Casimir bounds for Cr₅Mn₃ as a gyroelongated triangular bipyramid

Sites 1, 6, 8 are Mn²⁺ (s = 5/2); sites 2, 3, 4, 5, 7 are Cr³⁺ (s = 3/2). H = Σ J Sᵢ·Sⱼ over 18 bonds (model values, cm⁻¹):
J = 20 on 2–3, 2–5, 2–7, 3–4, 3–7, 4–5
J = 4 on 1–2, 1–3, 1–4, 1–5, 1–7, 2–6, 3–6, 4–6, 4–8, 5–6, 5–8
J = 2 on 6–8
Bound E₀, the lowest of its 221,184 energies, by splitting H into solvable pieces.

Bounds are rounded outwards (lower ones down, upper ones up). Gaps, the slack and its shares come from the printed numbers.

If H is a sum of pieces, E₀ is at least the sum of their lowest eigenvalues. S(A) sums the spins on the sites A, so S(A)² = Σ s(s+1) + 2Σ Sᵢ·Sⱼ. Two such spins of sizes a and b, coupled to c (written a ⊗ b → c), have S(A)·S(B) = [c(c+1) − a(a+1) − b(b+1)]/2. Images are under (2 3)(4 5).

Minimizing each bond, E₀ ≥ −11×4×(3/2)×(5/2 + 1) − 6×20×(3/2)×(3/2 + 1) − 2×(5/2)×(5/2 + 1) = −698.5. That would need S₂·S(1,3,5,6,7) = −2×5.25 − 3×3.75 = −21.75, below its minimum −15.75.

A star is a site with some of its neighbours. A linear program shares the couplings among stars:
  4 S₂·S(1,3,5,7) ≥ −4×(3/2)×(7 + 1) = −48; likewise S₃·S(1,2,4,7)
  4 S₂·S(3,5,6,7) ≥ −4×(3/2)×(7 + 1) = −48; likewise S₃·S(2,4,6,7)
  4 S₄·S(1,3,5,8) ≥ −4×(3/2)×(8 + 1) = −54; likewise S₅·S(1,2,4,8)
  2 S₂·S(3,5,7) ≥ −2×(3/2)×(9/2 + 1) = −16.5; likewise S₃·S(2,4,7)
  4 S₄·S(3,5,6) ≥ −4×(3/2)×(11/2 + 1) = −39; likewise S₅·S(2,4,6)
  4 S₇·S(1,2,3) ≥ −4×(3/2)×(11/2 + 1) = −39
  2 S₄·S(3,5) ≥ −2×(3/2)×(3 + 1) = −12; likewise S₅·S(2,4)
  6 S₇·S(2,3) ≥ −6×(3/2)×(3 + 1) = −36
  2 S₆·S₈ ≥ −2×(5/2)×(5/2 + 1) = −17.5
Pairs in several pieces get their full J: 4×4 + 2×2 = 20 on 2–3, 2–5, 4–5; 6 + 3×4 + 2 = 20 on 2–7 (and pairs equivalent by symmetry). So E₀ ≥ −2×48 − 2×48 − 2×54 − 2×16.5 − 2×39 − 39 − 2×12 − 36 − 17.5 = −527.5. No weights do better: ⟨Sᵢ·Sⱼ⟩ = −3.75 on 1–2, 1–3, 1–4, 1–5, 1–7, 2–6, 3–6, 4–5, 4–6, 4–8, 5–6, 5–8; −3 on 2–3, 2–7, 3–7; −2.25 on 2–5, 3–4; −8.75 on 6–8 obeys all such inequalities at this energy. But it makes S(4,5,6,8)² = 25 + 2×(−5×3.75 − 8.75) = −30, below its minimum 0.

Adding triangles and tetrahedra:
  2 S(1,2,3,7)² ≥ 0
  S(4,5,6,8)² ≥ 0
  2 S(1,4,5)² ≥ 2×(1/2)×(3/2) = 1.5
  2 S₂·S(5,7) ≥ −2×(3/2)×(3 + 1) = −12; likewise S₃·S(4,7)
  S(2,3,6)² ≥ (1/2)×(3/2) = 0.75
  7 S(2,3,7)² ≥ 7×(1/2)×(3/2) = 5.25
  S(2,5,6)² ≥ (1/2)×(3/2) = 0.75; likewise S(3,4,6)²
  6 S₄·S(3,5) ≥ −6×(3/2)×(3 + 1) = −36; likewise S₅·S(2,4)
  S(4,5,8)² ≥ (1/2)×(3/2) = 0.75
  10 S₂·S₅ ≥ −10×(3/2)×(3/2 + 1) = −37.5; likewise S₃·S₄
Pairs in several pieces get their full J: 14 + 4 + 2 = 20 on 2–3, 2–7; 10 + 6 + 2×2 = 20 on 2–5; 2×2 = 4 on 2–6, 4–6, 4–8; 2×6 + 4 + 2×2 = 20 on 4–5 (and pairs equivalent by symmetry). Subtract the squares' s(s+1) terms, 10×8.75 + 41×3.75 = 241.25. So E₀ ≥ 1.5 − 2×12 + 0.75 + 5.25 + 2×0.75 − 2×36 + 0.75 − 2×37.5 − 241.25 = −402.5. Bicliques such as S(1,6)·S(2,3,4,5) gain nothing.

S(A)², S(B)² and S(A)·S(B) commute, so mixed pieces are solvable too, bonded or not:
  4 S₁·S(2,3,4,5,7) + (15/4) S(2,3,4,5,7)² is least at 5/2 ⊗ 3/2 → 1: 4×(−21/4) + (15/4)×(15/4) = −111/16
  (9/4) S₄·S(3,5,6,8) + (1/2) S(3,5,6,8)² is least at 3/2 ⊗ 3 → 3/2: (9/4)×(−6) + (1/2)×12 = −15/2 [2 images]
  (9/4) S₂·S(3,5,6) + (3/8) S(3,5,6)² is least at 3/2 ⊗ 9/2 → 3: (9/4)×(−33/4) + (3/8)×(99/4) = −297/32 [2 images]
  4 S₂·S(3,5,7) + (33/40) S(3,5,7)² is least at 3/2 ⊗ 7/2 → 2: 4×(−27/4) + (33/40)×(63/4) = −2241/160 [2 images]
  −S₂·S(4,8) + (3/8) S(4,8)² is least at 3/2 ⊗ 2 → 7/2: −3 + (3/8)×6 = −3/4 [2 images]
  −(183/20) S₄·S(2,7) + (137/40) S(2,7)² is least at 3/2 ⊗ 2 → 7/2: −(183/20)×3 + (137/40)×6 = −69/10 [2 images]
  4 S₄·S(3,5) − (3/8) S(3,5)² is least at 3/2 ⊗ 3 → 3/2: 4×(−6) − (3/8)×12 = −57/2 [2 images]
Pairs in several pieces get their full J: 15/2 + 2×4 + 2×9/4 = 20 on 2–3, 2–5, 4–5; 15/2 + 33/20 + 1 + 3/4 − 3/4 − 1 − 183/20 = 0 on 2–4; 9/4 + 1 + 3/4 = 4 on 2–6, 4–6, 4–8; 15/2 + 137/20 + 4 + 33/20 = 20 on 2–7; 1 − 1 = 0 on 2–8; 15/2 + 33/20 − 183/20 = 0 on 4–7; 2×1 = 2 on 6–8 (and pairs equivalent by symmetry). Subtract the squares' s(s+1) terms, (7/2)×(35/4) + (803/20)×(15/4) = 2899/16. So E₀ ≥ −111/16 − 2×15/2 − 2×297/32 − 2×2241/160 − 2×3/4 − 2×69/10 − 2×57/2 − 2899/16 = −322.

Any state's mean energy bounds E₀ from above. A collinear state with 2, 4, 6, 7 down frustrates 1–3, 1–5, 2–6, 2–7, 4–6, 5–8 and gives −5×45 − 6×15 − 12.5 + 5×15 + 45 = −207.5. In a coupled state Sᵢ acts as gᵢS(A) (projection theorem), with g = 1 at first. Joining A to B adds the energy K times the product S(A)·S(B), where K = Σ J gᵢgⱼ over the bonds between them:
  Align S(2,4) to 3: g = 1/2.
  Align S(3,5) to 3: g = 1/2.
  S₆ with S₈, 5/2 ⊗ 5/2 → 0: product (0 − 8.75 − 8.75)/2 = −8.75, K = 2, energy −17.5.
  S(2,4) with S(3,5), 3 ⊗ 3 → 0: product (0 − 12 − 12)/2 = −12, K = 4×20×(1/2)×(1/2) = 20, energy −240.
  S₁ with S₇, 5/2 ⊗ 3/2 → 1: product (2 − 8.75 − 3.75)/2 = −5.25, K = 4, energy −21.
So E₀ ≤ −17.5 − 240 − 21 = −278.5, with S = 1 carried by S(1,7).

method | certified E₀ | relative gap to −296.59
18 bonds | ≥ −698.50 | 136%
+ 164 stars | ≥ −527.50 | 78%
+ 16 triangles and tetrahedra | ≥ −402.50 | 36%
+ 48 bicliques | ≥ −402.50 | 36%
13 pieces as above | ≥ −322.00 | 8.6%
best mixed pieces found (0.2 s) | ≥ −321.06 | 8.3%
SDP, ⟨O†O⟩ ≥ 0 for O linear in the spins (18 moments, <0.1 s) | ≥ −376.64 | 27%
SDP, O quadratic (244 moments, 0.1 s) | ≥ −304.15 | 2.5%
collinear | ≤ −207.50 | 30%
coupled | ≤ −278.50 | 6.1%
matrix-product state (75 multiplets kept, S = 2, 1 s) | ≤ −296.59 | 0

Uncertified ⟨Sᵢ·Sⱼ⟩, averaged over images, in the matrix-product state (coupled state in brackets): 1.22 (0.00) on 1–2, −0.49 (0.00) on 1–4, −3.40 (−5.25) on 1–7, −1.46 (−3.00) on 2–3, −2.76 (−3.00) on 2–5, −1.60 (0.00) on 2–6, −1.55 (0.00) on 2–7, −2.88 (−3.00) on 4–5, 0.49 (0.00) on 4–6, −0.53 (0.00) on 4–8, −8.28 (−8.75) on 6–8. The last split's slack, −296.59 + 322 = 25.41, divides among its pieces by how far their means in that state (from unrounded correlations) exceed their minima:
piece | mean | minimum | share with images
−9.15 S₄·S(2,7) + 3.425 S(2,7)² | −4.1 | −6.9 | 22%
2.25 S₂·S(3,5,6) + 0.375 S(3,5,6)² | −6.5 | −297/32 | 22%
4 S₁·S(2,3,4,5,7) + 3.75 S(2,3,4,5,7)² | −3.2 | −6.9375 | 15%
−S₂·S(4,8) + 0.375 S(4,8)² | 1.1 | −0.75 | 15%
4 S₄·S(3,5) − 0.375 S(3,5)² | −26.7 | −28.5 | 14%
4 S₂·S(3,5,7) + 0.825 S(3,5,7)² | −12.9 | −2241/160 | 9%
2.25 S₄·S(3,5,6,8) + 0.5 S(3,5,6,8)² | −7.02 | −7.5 | 4%
Rounding makes the shares total 101%.